Anticommutation bounds for the Kitaev–Ising model on a 14-site fragment of the honeycomb lattice

With Pauli matrices X, Y, Z on 14 sites, H is the sum of
ZᵢZⱼ + 3XᵢXⱼ on i–j = 2–3, 5–8, 7–9, 10–11, 12–13
ZᵢZⱼ + 3YᵢYⱼ on i–j = 2–4, 3–5, 7–8, 9–12, 10–13
4ZᵢZⱼ on i–j = 1–3, 4–7, 5–6, 8–10, 13–14
Bound its lowest eigenvalue E₀.

Bounds, including those on the stars' eigenvalues, are rounded outwards (lower ones down, upper ones up). Percentages come from the printed bounds.

The 25 terms alone give E₀ ≥ −10×1 − 10×3 − 5×4 = −60. If strings P anticommute in pairs, (Σ cP)² = Σ c². Split H into such groups, and add up their minima:
  Z₂Z₃ + 3Y₂Y₄ ≥ −√10
  3X₂X₃ + 3Y₃Y₅ + 4Z₁Z₃ ≥ −√34
  3X₅X₈ + 4Z₅Z₆ ≥ −5
  3X₇X₉ + 3Y₇Y₈ + 4Z₄Z₇ ≥ −√34
  3X₁₀X₁₁ + 3Y₁₀Y₁₃ + 4Z₈Z₁₀ ≥ −√34
  Z₁₂Z₁₃ + 3Y₉Y₁₂ ≥ −√10
  3X₁₂X₁₃ + 4Z₁₃Z₁₄ ≥ −5
  the 8 terms left, one by one, ≥ −8
So E₀ ≥ −2×√10 − 3×√34 − 8×1 − 2×5 ≥ −41.818.

Halving some terms between two groups does better:
  Z₂Z₃ + 1.5Y₂Y₄ ≥ −√3.25
  3X₂X₃ + 1.5Y₃Y₅ + 4Z₁Z₃ ≥ −√27.25
  1.5X₅X₈ + 1.5Y₃Y₅ + 4Z₅Z₆ ≥ −√20.5
  1.5X₅X₈ + 1.5Y₇Y₈ + 2Z₈Z₁₀ ≥ −√8.5
  Z₇Z₉ + 1.5Y₉Y₁₂ ≥ −√3.25
  1.5X₇X₉ + 1.5Y₇Y₈ + 2Z₄Z₇ ≥ −√8.5
  1.5X₇X₉ + Z₉Z₁₂ ≥ −√3.25
  1.5X₁₀X₁₁ + Z₁₀Z₁₃ ≥ −√3.25
  1.5X₁₀X₁₁ + 1.5Y₁₀Y₁₃ + 2Z₈Z₁₀ ≥ −√8.5
  Z₁₂Z₁₃ + 1.5Y₉Y₁₂ ≥ −√3.25
  3X₁₂X₁₃ + 1.5Y₁₀Y₁₃ + 4Z₁₃Z₁₄ ≥ −√27.25
  1.5Y₂Y₄ + 2Z₄Z₇ ≥ −2.5
  the 5 terms left, one by one, ≥ −5
So E₀ ≥ −5×√3.25 − 2×√27.25 − 5×1 − √20.5 − 3×√8.5 − 2.5 ≥ −40.229.

Or split H into stars, each with half of each of one site's bonds. Their lowest eigenvalues are at least −2 for {1,6,11,14}, −2.68 for {2,9,12}, −3.779 for {3,5,7,8,10,13} and −3.001 for {4}, so E₀ ≥ −41.715.

From above, take a stabilizer state with Z₂Z₃ = Z₅Z₈ = Z₁₀Z₁₁ = Z₂Z₄ = Z₃Z₅ = Z₇Z₈ = Z₉Z₁₂ = Y₉Y₁₂ = Z₁₀Z₁₃ = Z₁Z₃ = Z₅Z₆ = Z₈Z₁₀ = Z₁₃Z₁₄ = −1. Then Z₄Z₇ = Z₂Z₃·Z₅Z₈·Z₂Z₄·Z₃Z₅·Z₇Z₈ = −1. The other 11 terms average 0, as each anticommutes with one of these (X₂X₃ with Z₂Z₄, X₅X₈ with Z₃Z₅, Z₇Z₉ with Y₉Y₁₂, X₇X₉ with Z₇Z₈, X₁₀X₁₁ with Z₁₀Z₁₃, Z₁₂Z₁₃ with Y₉Y₁₂, X₁₂X₁₃ with Z₉Z₁₂, Y₂Y₄ with Z₂Z₃, …). So E₀ ≤ −5×4 − 3 − 8×1 = −31.

A Lanczos vector on 16,384 states certifies E₀ ≤ −36.97105. Relative to that upper bound, the groups are 8.8% off, the stars 13% and the stabilizer state 16%. A moment bound minimizes ⟨H⟩ requiring only ⟨O†O⟩ ≥ 0, for O in the span of 1 and:
  the 42 single Paulis (201 moments after symmetry): no gain over −60
  the 25 terms, knowing only which anticommute (Lovász): E₀ ≥ −39.138, 5.9% off
  the terms, with their true products (285 moments): E₀ ≥ −39.138, 5.9% off
  + all strings on a site or bond (1470 moments, 1 s): E₀ ≥ −37.547, 1.6% off
  + products of touching terms (2719 moments, 7 s): E₀ ≥ −37.089, 0.32% off

Uncertified means of each type of term:
term | Lovász | last relaxation | a ground state
ZZ on 2–3, 5–8, 7–9, … | −0.722 | −0.746 | −0.758
XX | −0.511 | −0.411 | −0.399
ZZ on 2–4, 3–5, 7–8, … | −0.850 | −0.832 | −0.843
YY | −0.536 | −0.445 | −0.433
ZZ on 1–3, 4–7, 5–6, … | −0.778 | −0.817 | −0.824